Two qubits with YY coupling, and two modes with bond and transverse coupling

With Pauli matrices X, Y, Z and untruncated oscillators a and b, in units of a's quantum,
H = 0.25(Z₁ + Z₂) + 0.5Y₁Y₂ + a†a + 2b†b + 0.3Y₁Y₂(a + a†) + (0.6X₁ + 0.3X₂)(b + b†).
Bound the ground energy E from below, by sums of squares and by constraints on the ground state's moments.

Bounds are rounded outwards (lower ones down, upper ones up). Gaps and percentages come from the printed numbers, unless stated otherwise.

H is real and commutes with Z₁Z₂(−1)^(b†b). A Ritz state with up to 6 quanta gives E ≤ −0.99907184, which is S ≈ 0.292 below the uncoupled level at −0.707. Dropping the squares A†A with A = 0.3Y₁Y₂ + a and 2A†A with A = 0.3X₁ + 0.15X₂ + b leaves −0.315 + 0.25(Z₁ + Z₂) − 0.18X₁X₂ + 0.5Y₁Y₂, so E ≥ −1.1591, a gap of 0.55 S.

Any other squares A†A may be dropped too, if what remains acts on the qubits alone. Letting A combine a, a†, b, b† and qubit operators of the same symmetry gives −1.0284, closing 82% of that gap. Further terms in A, the best pair first, with the runners-up in brackets:
iZ₁Y₂b and iZ₁Y₂b†: −1.0099, 93% closed (in their place, the pair with iZ₁Y₂a would reach about −1.0099 and that with iY₁Z₂b −1.0113).
X₂b and X₂b†: −1.0006, 99% closed (in their place, the pair with X₁b would reach about −1.0011 and that with Z₁Z₂b −1.0026).

Pruned and rounded, such a certificate is H = R + Σ Qᵢⱼvᵢ†vⱼ, with Q positive semidefinite and given by its lower triangle:
v = (1, Z₁, iX₁Y₂, iY₁X₂, Y₁Y₂, Z₁Z₂, a, a†, iZ₁Y₂b, iZ₁Y₂b†),
Q = [0.141; −0.057, 0.093; 0.112, −0.063, 0.099; 0.032, −0.09, 0.047, 0.1; 0.187, −0.144, 0.183, 0.119, 0.456; −0.047, 0.006, −0.034, 0.014, −0.09, 0.055; −0.027, 0.024, 0.025, 0.019, 0.24, 0.014, 0.989; 0.027, −0.024, 0.025, 0.019, 0.06, −0.014, 0, 0.011; −0.091, 0.047, −0.08, 0.038, −0.452, 0.281, −0.018, −0.076, 1.924; −0.091, 0.047, −0.08, −0.038, −0.148, 0.019, −0.076, −0.018, 0, 0.074].
v = (b),
Q = [0.002].
Expanding reproduces H's terms with oscillators, for example:
X₁b: 0.452 + 0.148 = 0.6
X₂b: 0.281 + 0.019 = 0.3
Y₁Y₂a: 0.24 + 0.06 = 0.3
a†a: 0.989 + 0.011 = 1
b†b: 1.924 + 0.074 + 0.002 = 2
a: −0.027 + 0.027 = 0
Z₁a: 0.024 − 0.024 = 0
iY₁b: 0.08 − 0.08 = 0
iY₂b: 0.047 − 0.047 = 0
iX₁Y₂a: −0.025 + 0.025 = 0
What remains is R = −1.029 − 0.002Z₁, whose lowest eigenvalue gives E ≥ −1.031. This short version closes 80% of the first gap.

Allowing every A that is linear in the oscillators is the same as minimizing ⟨H⟩ over moments of degree 2 with all ⟨A†A⟩ ≥ 0, and gives −0.999130. An eigenstate also has ⟨[H, O]⟩ = 0, which that optimum violates. Of the most violated cases, these four gain most, with shares from unrounded bounds:
[H, X₁X₂a²] = 0.6Z₁Z₂a − 2X₁X₂a² + 0.5i(X₁Y₂a² + Y₁X₂a²) has the mean 0.0031. Imposed alone, it closes 2.8% of what is left.
[H, X₁X₂b²] = −0.6X₁b − 1.2X₂b − 4X₁X₂b² + 0.5i(X₁Y₂b² + Y₁X₂b²) has the mean 0.0027. Imposed alone, it closes 1.2% of what is left.
[H, X₁Z₂b] = −0.6Z₂ − 0.3iX₁Y₂ − 2X₁Z₂b + 0.5iY₁Z₂b − 0.6i(X₁Y₂b² + X₁Y₂b†b) has the mean −0.0013. Imposed alone, it closes 1.2% of what is left.
[H, Z₁X₂b] = −0.3Z₁ − 0.6iY₁X₂ − 2Z₁X₂b + 0.5iZ₁Y₂b − 1.2i(Y₁X₂b² + Y₁X₂b†b) has the mean −0.0013. Imposed alone, it closes under 1% of what is left.
A ground state has ⟨O†[H, O]⟩ ≥ 0 as well, since O cannot lower its energy. The cases that limit the fourth moments are
O = a²: ⟨0.6Y₁Y₂a†²a + 2a†²a²⟩ ≤ 0.
O = ab: ⟨0.6X₁a†b†a + 0.3X₂a†b†a + 0.3Y₁Y₂a†b†b + 3a†b†ab⟩ ≤ 0.
O = b²: ⟨1.2X₁b†²b + 0.6X₂b†²b + 4b†²b²⟩ ≤ 0.

In the table O runs over the products whose commutator fits the degree, and ⟨Oᵢ†[H, Oⱼ]⟩ is a positive matrix.
constraints | moments | lower bound | gap/S | time
degree 2: squares | 65 | −0.999130 | 2.0e-4 | 20 ms
and [H, O] | 65 | −0.999092 | 6.9e-5 | 20 ms
and O†[H, O] | 65 | −0.999092 | 6.9e-5 | 50 ms
degree 4: squares alone | 291 | −0.999130 | 2.0e-4 | 0.2 s
and O†[H, O] for O = a², ab, b² | 291 | −0.99907220 | 1.2e-6 | 0.2 s
and [H, O] | 291 | −0.99907198 | 4.8e-7 | 0.2 s
and O†[H, O] | 291 | −0.99907186 | 6.8e-8 | 0.9 s
Squares of degree 4 alone gain nothing, as their quartic terms cannot cancel. The solver's residuals are bounded with the ground state's ‖aᵏψ‖ ≤ 0.3ᵏ and ‖bᵏψ‖ ≤ 0.45ᵏ, which follow from taking those powers for O. Maximizing ⟨H⟩ under the last row's constraints gives E ≤ −0.9990718 with no trial state.

With ⟨H⟩ held below the Ritz bound, the sixth row encloses these moments of the equal mixture of ground states:
moment | first row's optimum (uncertified) | proved
⟨Z₁⟩ | −0.523 | [−0.5227, −0.5226]
⟨Z₂⟩ | −0.563 | [−0.5626, −0.5625]
⟨Y₁Y₂⟩ | −0.683 | [−0.6834, −0.6833]
⟨X₁b⟩ | −0.277 | [−0.2771, −0.2770]
⟨X₂b⟩ | −0.252 | [−0.2524, −0.2523]
⟨Y₁Y₂a⟩ | −0.188 | [−0.1880, −0.1879]
⟨a²⟩ | 0.056 | [0.0563, 0.0564]
⟨a†a⟩ | 0.047 | [0.0468, 0.0469]
⟨b†b⟩ | 0.082 | [0.0818, 0.0819]